Free fermions in disguise: an open chain of five spins with multi-spin terms

Each site has a spin ½ with Pauli matrices X, Y, Z, and a string is a product of these. Enclose the lowest eigenvalue E₀ of
  (a) H = −X₁ − Z₁X₂ − Z₁Z₂X₃ − Z₁Z₂Z₃X₄ − Z₄X₅
  (b) H = −X₁ − 2Z₁X₂ − Z₁Z₂X₃ − 2Z₁Z₂Z₃X₄ − Z₄X₅
  (c) H = −X₁ − 2Z₁X₂ − Z₁Z₂X₃ − 2Z₁Z₂Z₃X₄ − 2Z₄X₅
  (d) H = −3X₁ − 3Z₁X₂ − Z₁Z₂X₃ − 3Z₁Z₂Z₃X₄ − 3Z₄X₅

Bounds, including intermediate ones, are rounded outwards (lower ones down, upper ones up), and the gap to the next level is rounded down. Percentages come from the rounded numbers as printed.

(a) A sum Σ aP of mutually anticommuting strings squares to Σ a², so it is at least −√(Σ a²). Splitting the terms into such groups,
  −X₁ − Z₁X₂ − Z₁Z₂X₃ − Z₁Z₂Z₃X₄ ≥ −√(1 + 1 + 1 + 1) = −2
  −Z₄X₅ ≥ −1
and E₀ ≥ −3.

Among earlier terms, the j-th anticommutes with just those from number k on, where k = 1, 1, 1, 4 for j = 2 to 5. As k never falls, the anticommutation graph is a unit interval graph, with no claw and no chordless cycle beyond triangles. By the theorem of Fendley and of Elman, Chapman and Flammia, the levels are then all the sums Σ ±ε, where the 1/ε² are the roots of Q(u), the sum over commuting subsets of terms of Π(−u·coefficient²). Let Qⱼ be Q for the first j terms. A subset either omits the j-th term or omits its neighbours. From Q₀ = 1,
  Q₁ = Q₀ − uQ₀ = 1 − u
  Q₂ = Q₁ − uQ₀ = 1 − 2u
  Q₃ = Q₂ − uQ₀ = 1 − 3u
  Q₄ = Q₃ − uQ₀ = 1 − 4u
  Q₅ = Q₄ − uQ₃ = 1 − 5u + 3u²
So x = ε² is a root of x² − 5x + 3:
  ε² = 5/2 − √13/2, so 0.834 < ε < 0.835
  ε² = 5/2 + √13/2, so 2.074 < ε < 2.075

Hence E₀ ≥ −0.835 − 2.075 = −2.91 and E₀ ≤ −2.908, with a gap of at least 1.668 to the next distinct level. Numerically (uncertified) E₀ ≈ −2.9093, so the first bound was 3.1% too low.

(b) Grouping the terms,
  −X₁ − 2Z₁X₂ − Z₁Z₂X₃ − 2Z₁Z₂Z₃X₄ ≥ −√(1 + 4 + 1 + 4) = −√10
  −Z₄X₅ ≥ −1
and E₀ ≥ −1 − √10 ≥ −4.1623.

From Q₀ = 1,
  Q₁ = Q₀ − uQ₀ = 1 − u
  Q₂ = Q₁ − 4uQ₀ = 1 − 5u
  Q₃ = Q₂ − uQ₀ = 1 − 6u
  Q₄ = Q₃ − 4uQ₀ = 1 − 10u
  Q₅ = Q₄ − uQ₃ = 1 − 11u + 6u²
So x = ε² is a root of x² − 11x + 6:
  ε² = 11/2 − √97/2, so 0.758 < ε < 0.759
  ε² = 11/2 + √97/2, so 3.228 < ε < 3.229

Hence E₀ ≥ −0.759 − 3.229 = −3.988 and E₀ ≤ −3.986, with a gap of at least 1.516 to the next distinct level. Numerically E₀ ≈ −3.9874, so the first bound was 4.4% too low.

(c) Grouping the terms,
  −X₁ − 2Z₁X₂ − Z₁Z₂X₃ − 2Z₁Z₂Z₃X₄ ≥ −√(1 + 4 + 1 + 4) = −√10
  −2Z₄X₅ ≥ −2
and E₀ ≥ −2 − √10 ≥ −5.1623.

From Q₀ = 1,
  Q₁ = Q₀ − uQ₀ = 1 − u
  Q₂ = Q₁ − 4uQ₀ = 1 − 5u
  Q₃ = Q₂ − uQ₀ = 1 − 6u
  Q₄ = Q₃ − 4uQ₀ = 1 − 10u
  Q₅ = Q₄ − 4uQ₃ = 1 − 14u + 24u²
So x = ε² is a root of x² − 14x + 24 = (x − 12)(x − 2):
  ε² = 12, so ε = 2√3
  ε² = 2, so ε = √2

Hence E₀ = −√2 − 2√3 ≈ −4.8783, with a gap of at least 2.828 to the next distinct level. Numerically E₀ ≈ −4.8783, so the first bound was 5.8% too low.

(d) Grouping the terms,
  −3X₁ − 3Z₁X₂ − Z₁Z₂X₃ − 3Z₁Z₂Z₃X₄ ≥ −√(9 + 9 + 1 + 9) = −2√7
  −3Z₄X₅ ≥ −3
and E₀ ≥ −3 − 2√7 ≥ −8.2916.

From Q₀ = 1,
  Q₁ = Q₀ − 9uQ₀ = 1 − 9u
  Q₂ = Q₁ − 9uQ₀ = 1 − 18u
  Q₃ = Q₂ − uQ₀ = 1 − 19u
  Q₄ = Q₃ − 9uQ₀ = 1 − 28u
  Q₅ = Q₄ − 9uQ₃ = 1 − 37u + 171u²
So x = ε² is a root of x² − 37x + 171:
  ε² = 37/2 − √685/2, so 2.326 < ε < 2.327
  ε² = 37/2 + √685/2, so 5.62 < ε < 5.621

Hence E₀ ≥ −2.327 − 5.621 = −7.948 and E₀ ≤ −7.946, with a gap of at least 4.652 to the next distinct level. Numerically E₀ ≈ −7.9469, so the first bound was 4.3% too low.